Which solvable potential comes closest to a rounded cone in five dimensions?

In the continuum in five dimensions, H = −∇² + V(r) (ħ = 1, mass ½), with V(r) = 0.2√(1 + r²). With n radial nodes, bound the levels (n = 0, ℓ = 0), (n = 0, ℓ = 1), (n = 0, ℓ = 2) and (n = 1, ℓ = 1) by pointwise comparison with solvable potentials. Errors, in brackets, are relative to the kinetic energy.

Bounds are rounded outwards (lower ones down, upper ones up). Errors and the gap come from the printed numbers.

Let U be V plus the centrifugal term. If U − W ≥ c everywhere, min–max puts each level above c plus W's level, and U − W ≤ c puts it below. Each c is proved in interval arithmetic, for rounded parameters. Only some of the forms tried are listed. On each side the last is the best, leaving aside any that barely improves on a simpler one. Errors are measured from the middle of the node count's interval.

For n = 0, ℓ = 0, U = 0.2√(1 + r²) + 2/r², and a validated node count gives 1.17828 < E < 1.17829, with a kinetic energy near 0.374.
- The Coulomb form, W = s(s − 1)/r² − b/r, has the level −b²/(2n + 2s)². With s = 2 and b = 2.31: W = 2/r² − 2.31/r and U − W ≥ 1.3879, tightest at r ≈ 3.5. Adding −(2.31/4)² ≈ −0.3335 gives E ≥ 1.054 (33%).
- The Pöschl–Teller form, W = α²s(s − 1)/sinh²(αr) − α²b(b + 1) sech²(αr), has the level −α²(b − s − 2n)² if b > s + 2n. With α = 0.14, s = 1.91 and b = 9.05: W = 0.03406676/sinh²(0.14r) − 1.782669 sech²(0.14r) and U − W ≥ 2.17212, tightest at r ≈ 2.3 and 5.0. Adding −(0.14·7.14)² ≈ −0.99920 gives E ≥ 1.1729 (1.4%).
- From below, the search found no gain from moving s away from 2 in the Coulomb form.
- The oscillator form, W = s(s − 1)/r² + b²r², has the level b(4n + 2s + 1). With s = 2 and b = 0.156: W = 2/r² + 0.024336r² and U − W ≤ 0.4353, tightest at r ≈ 4.0. Adding 0.156·5 ≈ 0.7800 gives E ≤ 1.216 (10%).
- The trigonometric Rosen–Morse form, W = s(s − 1)α²/sin²(αr) − bα cot(αr), has the level −b²/(2n + 2s)² + α²(n + s)² inside a wall at π/α. With α = 0.28, s = 2.6 and b = 2.43: W = 0.326144/sin²(0.28r) − 0.6804 cot(0.28r) and U − W ≤ 0.8814, tightest at r ≈ 2.3 and 5.0. Adding 0.728² − (2.43/5.2)² ≈ 0.31161 gives E ≤ 1.194 (4.2%).
- From above, the search found no gain from moving s away from 2 in the oscillator form.
The gap is 5.6%. This is how far the two best curves lie from U:
r | 1.5 | 2.5 | 3.8 | 5.3 | 6.9
probability inside r | 2% | 15% | 51% | 86% | 98%
Pöschl–Teller, below | 0.0224 | 0.0003 | 0.0027 | 0.0004 | 0.0254
trigonometric Rosen–Morse, above | 0.0699 | 0.0009 | 0.0060 | 0.0009 | 0.0747

For n = 0, ℓ = 1, U = 0.2√(1 + r²) + 6/r², and a validated node count gives 1.47504 < E < 1.47505, with a kinetic energy near 0.477.
- Coulomb, with s = 3 and b = 3.96: W = 6/r² − 3.96/r and U − W ≥ 1.8019, tightest at r ≈ 4.5. Adding −(3.96/6)² ≈ −0.4356 gives E ≥ 1.366 (23%).
- Pöschl–Teller, with α = 0.1, s = 2.81 and b = 15.3: W = 0.050861/sinh²(0.1r) − 2.4939 sech²(0.1r) and U − W ≥ 3.03086, tightest at r ≈ 3.4 and 6.8. Adding −(0.1·12.49)² ≈ −1.56000 gives E ≥ 1.4708 (0.89%).
- Oscillator, with s = 3 and b = 0.14: W = 6/r² + 0.0196r² and U − W ≤ 0.5299, tightest at r ≈ 5.0. Adding 0.14·7 ≈ 0.9800 gives E ≤ 1.510 (7.3%).
- Trigonometric Rosen–Morse, with α = 0.22, s = 3.78 and b = 3.94: W = 0.50860656/sin²(0.22r) − 0.8668 cot(0.22r) and U − W ≤ 1.06332, tightest at r ≈ 3.1 and 6.0. Adding 0.8316² − (3.94/7.56)² ≈ 0.41995 gives E ≤ 1.4833 (1.7%).

For n = 0, ℓ = 2, U = 0.2√(1 + r²) + 12/r², and a validated node count gives 1.74577 < E < 1.74578, with a kinetic energy near 0.570.
- Coulomb, with s = 4 and b = 5.87: W = 12/r² − 5.87/r and U − W ≥ 2.1852, tightest at r ≈ 5.5. Adding −(5.87/8)² ≈ −0.5384 gives E ≥ 1.646 (18%).
- Pöschl–Teller, with α = 0.092, s = 3.8 and b = 17.3: W = 0.09005696/sinh²(0.092r) − 2.67961776 sech²(0.092r) and U − W ≥ 3.28591, tightest at r ≈ 4.1 and 7.1. Adding −(0.092·13.5)² ≈ −1.54256 gives E ≥ 1.7433 (0.43%).
- Oscillator, with s = 4 and b = 0.129: W = 12/r² + 0.016641r² and U − W ≤ 0.6176, tightest at r ≈ 5.9. Adding 0.129·9 ≈ 1.1610 gives E ≤ 1.779 (5.8%).
- Trigonometric Rosen–Morse, with α = 0.18, s = 5.04 and b = 5.93: W = 0.65971584/sin²(0.18r) − 1.0674 cot(0.18r) and U − W ≤ 1.27431, tightest at r ≈ 4.0 and 7.0. Adding 0.9072² − (5.93/10.08)² ≈ 0.47692 gives E ≤ 1.7513 (0.97%).

For n = 1, ℓ = 1, U = 0.2√(1 + r²) + 6/r², and a validated node count gives 1.94424 < E < 1.94425, with a kinetic energy near 0.636.
- Coulomb, with s = 3 and b = 5.82: W = 6/r² − 5.82/r and U − W ≥ 2.176, tightest at r ≈ 5.4. Adding −(5.82/8)² ≈ −0.5293 gives E ≥ 1.646 (47%).
- Pöschl–Teller, with α = 0.093, s = 2.85 and b = 17.5: W = 0.0456018525/sinh²(0.093r) − 2.80011375 sech²(0.093r) and U − W ≥ 3.32032, tightest at r ≈ 2.9 and 8.3. Adding −(0.093·12.65)² ≈ −1.38403 gives E ≥ 1.9362 (1.3%).
- Oscillator, with s = 3 and b = 0.121: W = 6/r² + 0.014641r² and U − W ≤ 0.6977, tightest at r ≈ 6.8. Adding 0.121·11 ≈ 1.3310 gives E ≤ 2.029 (13%).
- Trigonometric Rosen–Morse, with α = 0.19, s = 3.96 and b = 5: W = 0.42314976/sin²(0.19r) − 0.95 cot(0.19r) and U − W ≤ 1.3304, tightest at r ≈ 2.8 and 8.1. Adding 0.9424² − (5/9.92)² ≈ 0.6341 gives E ≤ 1.965 (3.3%).

By these comparisons, the step from (n = 0, ℓ = 2) up to (n = 1, ℓ = 1) is between 0.184 and 0.222, which proves their order.